Free energy of a mixed-spin Heisenberg cluster of five sites

Quantum spins a, b of size 1 and c, d, e of size 3/2 have H = ΣJ S·S′ = −(a·c + a·d + a·e + b·c + b·d + b·e). With ħ and Boltzmann's constant 1, bound F = −T ln Z at T = 2.

Bounds are rounded outwards (lower ones down, upper ones up), and the gaps between them come from the printed numbers.

There are 3² × 4³ = 576 states. With X = S(S + 1) = 2 and 15/4, the means mₙ of Hⁿ over them are m₁ = 0, m₂ = ΣJ²XX′/3 = (6×2×(15/4))/3 = 15 and, with no triangles, m₃ = −ΣJ³XX′/6 = −(−6×2×(15/4))/6 = 15/2. Exact integer traces give the next ones as 2885/4, 9165/8, 822355/16, 5053055/32.

Adding angular momenta, −a·(c + d + e) ≥ −9/2 and −b·(c + d + e) ≥ −9/2, so H ≥ −9. Likewise −a·(c + d + e) ≤ 11/2 and −b·(c + d + e) ≤ 11/2, so H ≤ 11.

Z/576 is the mean over the spectrum of φ(x) = exp(−(1/2)x), whose derivatives alternate in sign. A Gauss, Radau or Lobatto rule replaces the spectrum by a few weighted nodes with the same first K moments. It fixes none, one or both of those two ends as nodes, and the others are the roots of an orthogonal polynomial. By Hermite's remainder it overestimates Z if it has a node at −9, and otherwise underestimates it.
K = 2: Radau gives (5/32) φ(−9) + (27/32) φ(5/3) ≈ 14.065 + 0.367, so F ≥ −18.052.
   Radau gives (121/136) φ(−15/11) + (15/136) φ(11) ≈ 1.759 + 0.0005, so F ≤ −13.842.
K = 3: Lobatto gives (67/692) φ(−9) + 0.8445 φ(15/56) + (141/2404) φ(11) ≈ 8.716 + 0.739 + 0.0002, so F ≥ −17.206.
   Gauss, from the roots of 2x² − x − 30, gives 0.5322 φ((1 − √241)/4) + 0.4678 φ((1 + √241)/4) ≈ 3.270 + 0.059, so F ≤ −15.117.
K = 4: Radau, from the roots of 282x² − 1323x − 2260, gives 0.060636 φ(−9) + 0.6951 φ(−1.331) + 0.24423 φ(6.022) ≈ 5.458 + 1.352 + 0.012, so F ≥ −16.553.
   Radau, from the roots of 1206x² + 3731x − 12180, gives 0.3243 φ(−5.081) + 0.6419 φ(1.988) + 0.03381 φ(11) ≈ 4.114 + 0.238 + 0.0001, so F ≤ −15.653.
K = 5: Lobatto, from the roots of 103854x² − 111657x − 932905, gives 0.04579 φ(−9) + 0.5213 φ(−2.507) + 0.4102 φ(3.583) + 0.02272 φ(11) ≈ 4.122 + 1.826 + 0.068 + 9×10⁻⁵, so F ≥ −16.302.
   Gauss, from the roots of x³ − 1.3655x² − 47.401x + 12.982, gives 0.1848 φ(−6.381) + 0.68233 φ(0.27217) + 0.1329 φ(7.475) ≈ 4.491 + 0.596 + 0.003, so F ≤ −15.966.
K = 6: Radau, from the roots of x³ − 6.999x² − 20.97x + 58.13, gives 0.03751 φ(−9) + 0.3646 φ(−3.544) + 0.5244 φ(1.897) + 0.07348 φ(8.647) ≈ 3.377 + 2.145 + 0.203 + 0.001, so F ≥ −16.203.
   Radau, from the roots of x³ + 3.5215x² − 32.282x − 36.373, gives 0.11558 φ(−7.2726) + 0.60102 φ(−1.0432) + 0.2659 φ(4.794) + 0.01754 φ(11) ≈ 4.386 + 1.013 + 0.024 + 7×10⁻⁵, so F ≤ −16.093.

Twenty traces took 0.1 s. Gaps are relative to −T ln 576 − F, which is 3.44 at the last row's midpoint, and K = 11 is skipped.
K | F ≥ | F ≤ | gap
6 | −16.203 | −16.093 | 3.2%
7 | −16.166 | −16.133 | 0.96%
8 | −16.1576 | −16.1498 | 0.23%
9 | −16.1548 | −16.1529 | 0.055%
10 | −16.15437 | −16.15400 | 0.011%
12 | −16.1542186 | −16.1542085 | 0.00029%
13 | −16.1542153 | −16.1542135 | 5.2×10⁻⁵%

The susceptibility has χT = tr M²e^(−H/T)/Z, with M = ΣSᶻ. The same rules bound that trace, on the spectrum weighted by M², and it is divided by the opposite bound on Z. The mean of M² over all states is ΣX/3 = 61/12, that of M²H is (2/9)ΣJXX′ = −10, and higher powers of H give 1235/12, −3415/8, 254405/48, −2362475/96. With K = 12:
T | F ≥ | F ≤ | χT ≥ | χT ≤
8 | −51.771 | −51.770 | 6.540 | 6.541
4 | −27.240 | −27.239 | 8.338 | 8.339
2 | −16.155 | −16.154 | 11.865 | 11.866
1 | −11.902 | −11.899 | 15.04 | 15.09
1/2 | −10.34 | −10.31 | 15.69 | 16.90